Critical couplings of the finite-range well r⁴(1 − r³), from Birman–Schwinger traces

In the continuum in three dimensions, H = −∇² − g v(r) (ħ = 1, mass ½), with v(r) = r⁴(1 − r³) for r < 1 and v = 0 beyond. Bound states with ℓ = 0 appear at couplings g₁ < g₂ < …. Bound the first two from the sums Tₙ = Σⱼ gⱼ⁻ⁿ, then repeat for ℓ = 1 and for ℓ = 2.

Bounds are rounded outwards (lower ones down, upper ones up). Percentages come from the printed numbers.

At zero energy the radial function is f, with f″ + 2f′/r = −g v f and f(0) = 1. It joins 1/r at r = 1 when the Jost function D(g) = f(1) + f′(1) vanishes. In f = Σ(−g)ⁿfₙ, with f₀ = 1, the step from v fₙ to fₙ₊₁ turns r^p into r^(p+2)/((p + 2)(p + 3)). With D = Σ(−g)ⁿdₙ, so that dₙ₊₁ = ∫₀¹ r v fₙ dr:

v f₀ = r⁴ − r⁷
f₁ = r⁶/42 − r⁹/90
d₁ = 1/6 − 1/9 = 1/18 ≈ 0.05555556
v f₁ = r¹⁰/42 − 11r¹³/315 + r¹⁶/90
f₂ = r¹²/6552 − 11r¹⁵/75600 + r¹⁸/30780
d₂ = 1/504 − 11/4725 + 1/1620 = 31/113400 ≈ 0.0002733686
d₃ = 41981/84701635200, d₄ ≈ 4.665069×10⁻¹⁰

Decimals are shown rounded, and later steps use unrounded values. D is the determinant Π(1 − g/gⱼ) of a positive kernel, so T₁ = d₁, T₂ = d₁T₁ − 2d₂, and so on by Newton's identities:

T₂ = 1/324 − 31/56700 = 4/1575 ≈ 0.002539683
T₃ = 2/14175 − 31/2041200 + 41981/28233878400 = 8881/69713280 ≈ 0.0001273932
T₄ ≈ 7.0774017×10⁻⁶ − 6.942695×10⁻⁷ + 2.75352×10⁻⁸ − 1.8660×10⁻⁹ ≈ 6.408801×10⁻⁶

Positivity means Tₙ^(−1/n) < g₁ < Tₙ₋₁/Tₙ. By Bonferroni's inequalities, the first zero of D cut off at order n is a lower bound for odd n and an upper one for even n. A validated node count gives 19.8749774 < g₁ < 19.8749775, and brackets give each printed bound's relative error, from the middle of that interval.

n | Tₙ^(−1/n) | Tₙ₋₁/Tₙ | zero at order n
1 | 18.0 (9.4%) | none | 18.0 (9.4%)
2 | 19.843 (0.16%) | 21.9 (10%) | 19.961 (0.43%)
3 | 19.8739 (0.0054%) | 19.936 (0.31%) | 19.8733 (0.0084%)
4 | 19.874938 (0.00020%) | 19.8779 (0.015%) | 19.874996 (0.000093%)

Four traces also define a 2×2 Ritz problem, (T₁ − gT₂)(T₃ − gT₄) = (T₂ − gT₃)², or g² − 687.4407g + 13268.57 = 0. Its roots G₁ ≈ 19.8761 and G₂ ≈ 667.56 give g₁ ≤ 19.8761, 2.6 times closer than T₃/T₄, and g₂ ≤ 668. Taking G₂⁻⁴ ≈ 5.04×10⁻¹² out of T₄ gives g₁ ≥ 19.874942, barely above 19.874938. Taking G₁⁻² ≈ 0.00253127 out of T₂ gives g₂ ≥ 344, which is 8.8% below the node count's g₂ ≈ 377.03.

For ℓ = 1, the divisor is (p + 2)(p + 5) and D = f(1) + f′(1)/3:
v f₀ = r⁴ − r⁷
f₁ = r⁶/54 − r⁹/108
d₁ = 1/18 − 1/27 = 1/54 ≈ 0.01851852
v f₁ = r¹⁰/54 − r¹³/36 + r¹⁶/108
f₂ = r¹²/9720 − r¹⁵/9720 + r¹⁸/40824
d₂ = 1/1944 − 1/1620 + 1/5832 = 1/14580 ≈ 0.00006858711
v f₂ = r¹⁶/9720 − r¹⁹/4860 + 13r²²/102060 − r²⁵/40824
f₃ = r¹⁸/3674160 − r²¹/2449440 + 13r²⁴/66134880 − r²⁷/33067440
d₃ = 1/524880 − 1/306180 + 13/7348320 − 1/3306744 = 1/9447840 ≈ 1.058443×10⁻⁷
d₄ = 1/11224033920
T₂ = 1/2916 − 1/7290 = 1/4860 ≈ 0.0002057613
T₃ = 1/262440 − 1/787320 + 1/3149280 = 1/349920 ≈ 2.857796×10⁻⁶
T₄ = 1/18895680 − 1/70858800 + 1/510183360 − 1/2806008480 = 7/173210400 ≈ 4.041328×10⁻⁸
Then g² − 1080g + 71280 = 0, so 70.5296 ≤ g₁ ≤ 70.618 and, from T₂, 437 ≤ g₂ ≤ 1010.

For ℓ = 2, the divisor is (p + 2)(p + 7) and D = f(1) + f′(1)/5:
v f₀ = r⁴ − r⁷
f₁ = r⁶/66 − r⁹/126
d₁ = 1/30 − 1/45 = 1/90 ≈ 0.01111111
v f₁ = r¹⁰/66 − 16r¹³/693 + r¹⁶/126
f₂ = r¹²/13464 − 4r¹⁵/51975 + r¹⁸/52164
d₂ = 1/3960 − 16/51975 + 1/11340 = 41/1247400 ≈ 0.00003286837
d₃ ≈ 4.402342×10⁻⁸, d₄ ≈ 3.344251×10⁻¹¹
T₂ = 1/8100 − 41/623700 = 1/17325 ≈ 0.00005772006
T₃ = 1/1559250 − 41/112266000 + 81163/614544084000 = 3097/7586964000 ≈ 4.082002×10⁻⁷
T₄ ≈ 4.5355575×10⁻⁹ − 1.8971640×10⁻⁹ + 4.891491×10⁻¹⁰ − 1.337701×10⁻¹⁰ ≈ 2.993773×10⁻⁹
Then g² − 1571.725g + 195024.4 = 0, so 135.192 ≤ g₁ ≤ 135.82 and, from T₂, 533 ≤ g₂ ≤ 1436.

In these two cases node counts give g₁ ≈ 70.5361 and 135.258, and g₂ ≈ 503.79 and 643.48, so g₂/g₁ goes from 19.0 to 7.14 and 4.76. Bargmann's 1/T₁ now falls short of g₁ by 23% and 33%, and T₂^(−1/2) by 1.2% and 2.7%. Since 135.82 < 344, the first ℓ = 2 level binds before the second ℓ = 0 level.